Model of an ion on its third red and first blue sidebands with a Kerr term: second level of a sector

A doublet (σz = ±1, σ₊ = σ₋† = |↑⟩⟨↓|) couples to an untruncated oscillator a. In units of a's quantum,
H = a†a + 2.5σz + 0.1a†²a² + 0.2(a³σ₊ + a†³σ₋) + (a†σ₊ + aσ₋).
Enclose the second-lowest eigenvalue E among the states that H connects to |0,↓⟩ (no quanta).

Bounds are rounded outwards (lower ones down, upper ones up). Gaps and percentage errors come from the printed numbers.

a³σ₊ annihilates |0,↓⟩, and a†σ₊ and a†³σ₋ alternately generate |0,↓⟩, |1,↑⟩, |4,↓⟩, |5,↑⟩, |8,↓⟩, …. In this chain d(n) = ⟨n|H|n⟩ and β(n) = ⟨n−1|H|n⟩², counting sites from 0.
|4j,↓⟩: d(2j) = 4j − 2.5 + 0.1(4j)(4j−1) = 1.6j² + 3.6j − 2.5, β(2j) = 0.04(4j)(4j−1)(4j−2).
|4j+1,↑⟩: d(2j+1) = (4j+1) + 2.5 + 0.1(4j+1)(4j) = 1.6j² + 4.4j + 3.5, β(2j+1) = 4j+1.
Thus d = −2.5, 3.5, 2.7, 9.5, 11.1, 18.7, 22.7, 31.1, … and β = 0, 1, 0.96, 5, 13.44, 9, 52.8, 13, ….

For any weight q > 0, a link can lower the energy by at most qψ(n)² + (β/q)ψ(n−1)², by a completed square. So H ≥ diag R, with R(n) = d(n) − q(n) − β(n+1)/q(n+1) and q(0) = 0. For the tail, q(2j) = 0.1(4j)(4j−1) and q(2j+1) = 1.25(4j+1) give
R(2j) = 1.6j² + 3.6j − 2.5 − 0.1(4j)(4j−1) − 0.8 = 4j − 3.3,
R(2j+1) = 1.6j² + 4.4j + 3.5 − 1.25(4j+1) − 0.4(4j+2) = 1.6j² − 2.2j + 1.45.
Beyond site 6, R(n) ≥ R(7) = 9.25 ≥ x = 1.502, so there the pivots of H − x, eliminated inwards by p(n) = d(n) − x − β(n+1)/p(n+1), are at least q(n). From q(7) = 16.25, rounding down:
p(6): 21.198 − 13/16.25 → 20.398
p(5): 17.198 − 52.8/20.398 → 14.609
p(4): 9.598 − 9/14.609 → 8.981
p(3): 7.998 − 13.44/8.981 → 6.501
p(2): 1.198 − 5/6.501 → 0.428
p(1): 1.998 − 0.96/0.428 → −0.245
p(0): −4.002 + 1/0.245 → 0.079
With one negative pivot, Sylvester's law of inertia allows at most one level below x, so E ≥ 1.502.

Cutting the chain after site 6 can only raise each level (Ritz). At x = 1.504, rounding up:
p(6): 21.196 → 21.196
p(5): 17.196 − 52.8/21.196 → 14.705
p(4): 9.596 − 9/14.705 → 8.984
p(3): 7.996 − 13.44/8.984 → 6.501
p(2): 1.196 − 5/6.501 → 0.427
p(1): 1.996 − 0.96/0.427 → −0.252
p(0): −4.004 + 1/0.252 → −0.035
Two are negative, so E < 1.504.

Likewise, with more digits and enough sites to converge, for levels 1 to 3:
level | uncoupled | lower | upper
1 | −2.5 | −2.6675 | −2.6674
2 | 2.7 | 1.5034 | 1.5035
3 | 3.5 | 3.9993 | 3.9994
Levels 2 and 3 stay at least 2.49 apart.

Levels 1 to 3 have the mean spacing D ≈ 3.33. Each row is a separate certificate, whose pivots keep more digits than the worked ones.
last site kept | lower (pivots) | upper (chain cut there) | gap/D | time
1 | 0.70 (tail) | 3.67 | 0.89 | 3 ms
2 | 0.85 (tail) | 2.11 | 0.38 | 4 ms
4 | 1.500 | 1.512 | 0.0036 | 5 ms
5 | 1.5024 | 1.5048 | 7.2e-4 | 4 ms
7 | 1.5034343 | 1.5034422 | 2.4e-6 | 4 ms
9 | 1.503437282 | 1.503437295 | 3.9e-9 | 5 ms
(tail): set by the least R further out.

The uncertified eigenvector's largest weights are 74.6% on |4,↓⟩, 14.2% on |1,↑⟩ and 8.8% on |5,↑⟩, with ⟨a†a⟩ ≈ 3.69 and ⟨σz⟩ ≈ −0.539. Second-order perturbation theory about site 2 gives 2.7 − 0.96/0.8 − 5/6.8 ≈ 0.765, which is too low by 22% of D.